Lower bounds from spin-reflection positivity for a 16-site piece of the square lattice in the attractive Hubbard model

The sites, with one orbital each, lie on a square grid:

 1   2   3   4
 5       6   7   8
 9  10  11  12  13
14  15  16

The 21 nearest-neighbour bonds are 1–2–3–4, 6–7–8, 9–10–11–12–13, 14–15–16, 1–5, 3–6, 4–7, 5–9, 6–11, 7–12, 8–13, 9–14, 10–15 and 11–16. The Hamiltonian is H = −t Σ hᵢⱼ + U Σ nᵢ↑nᵢ↓, where hᵢⱼ = Σσ (c†ᵢσ cⱼσ + h.c.) hops along a bond. Here t = 1 and U = −1, so energies are in units of t.

E(N) is the lowest energy of this finite lattice model with N electrons. We certify E(4) and its even neighbours.

Bounds are rounded outwards (lower ones down, upper ones up), unless marked ≈. Differences and percentages come from the printed numbers, and errors marked < are rounded up.

Every multiplet of 4 electrons has a state with two of each spin. Its amplitudes form a 120×120 matrix W, indexed by the up and down occupations a and b. H acts as L(W) = TW + WT + D∘W, where T is the one-body operator for two spinless fermions, ∘ multiplies entries and D(a, b) = −a·b. So D is minus a Gram matrix.

Replacing a Hermitian W by |W| can't raise that term and changes no other, so some lowest state has W₀ ⪰ 0 (Lieb). If W ≻ 0 and L(W) ⪰ eW, then E(4) tr(W₀W) = tr(W₀L(W)) ≥ e tr(W₀W). This matrix form of Barta's bound needs only 120×120 factorizations for 14,400 amplitudes. The one-electron levels are ±2.888, ±2.343, ±1.835, ±1.450, ±1.051, ±0.727, ±0.252 and 0 (twice). W = 1 has L(W) = 2T − 2, so the lowest two give e ≈ 2×(−5.231) − 2 = −12.462. The best determinant found gives −10.80576 and a converged Lanczos vector −10.85959. Errors below are measured from the latter, as shares of the correlation energy between the two, 0.05383.

The matrix exp(−βT) is a number-projected BCS state, and multiplying its entries by exp(−gD), a Gutzwiller factor, keeps it positive. With tr W² = 1 and δ = 10⁻⁷ added to the diagonal, the largest e and the Rayleigh quotient bracket E(4) (a dash is below −100):

β | g = 0 | g = 0.05 | g = 0.1 | g = 0.2 | g = 0.3
0.3 | [−11.51, −6.8] | [−11.53, −6.6] | [−11.56, −6.4] | [−11.61, −6.1] | [−11.66, −5.8]
0.5 | [−11.24, −8.5] | [−11.26, −8.3] | [−11.28, −8.2] | [−11.33, −7.9] | [−11.38, −7.6]
0.7 | [−14.4, −9.4] | [−11.11, −9.3] | [−11.13, −9.2] | [−11.17, −9.0] | [−11.22, −8.7]
1.5 | [–, −10.52] | [−29, −10.53] | [−12.6, −10.52] | [−10.949, −10.48] | [−10.98, −10.38]
3 | [–, −10.769] | [−39, −10.792] | [−25, −10.806] | [−16.6, −10.805] | [−13.9, −10.762]
10 | [–, −10.799] | [−74, −10.822] | [−49, −10.838] | [−35, −10.844] | [−29, −10.809]

The best lower bound here, at β = 1.5 and g = 0.2, errs by 166%, and the best upper bound, at β = 10 and g = 0.2, by 29%. The latter state's own lower bound is worse than that of W = 1. Lanczos vectors grown from W = 1 needn't be positive, so δ is tuned for their lower bounds.

steps | least eigenvalue of W | δ | E(4) ≥ | error | E(4) ≤ | error
4 | −0.05 | 0.1 | −11.31 | 837% | −9.268 | >1000%
8 | −0.02 | 0.1 | −11.03 | 317% | −10.717 | 265%
12 | −0.01 | 0.1 | −11.11 | 465% | −10.8532 | 12%
16 | −3×10⁻⁴ | 0.01 | −11.01 | 279% | −10.85950 | 0.17%
24 | 9×10⁻⁹ | 3×10⁻⁴ | −10.882 | 42% | −10.85959 | <0.02%

After 69 Lanczos steps, W's eigenvalues begin 0.993, 0.060, 0.052, 0.046 and 0.041. With δ = 10⁻⁷ it proves −10.85961 ≤ E(4) ≤ −10.85959, in 0.06 s. Other sectors go the same way.

N | size of W | free electrons | E(N) ≥ | E(N) ≤ | E(N) − E(N − 2)
2 | 16 | −5.776 | −5.9071 | −5.9070 | –
4 | 120 | −10.462 | −10.8597 | −10.8595 | [−4.9527, −4.9524]
6 | 560 | −14.132 | −14.8467 | −14.8466 | [−3.9872, −3.9869]

So at N = 4 the next pair costs 0.9652 to 0.9658 more than the last, against 1.016 for free electrons.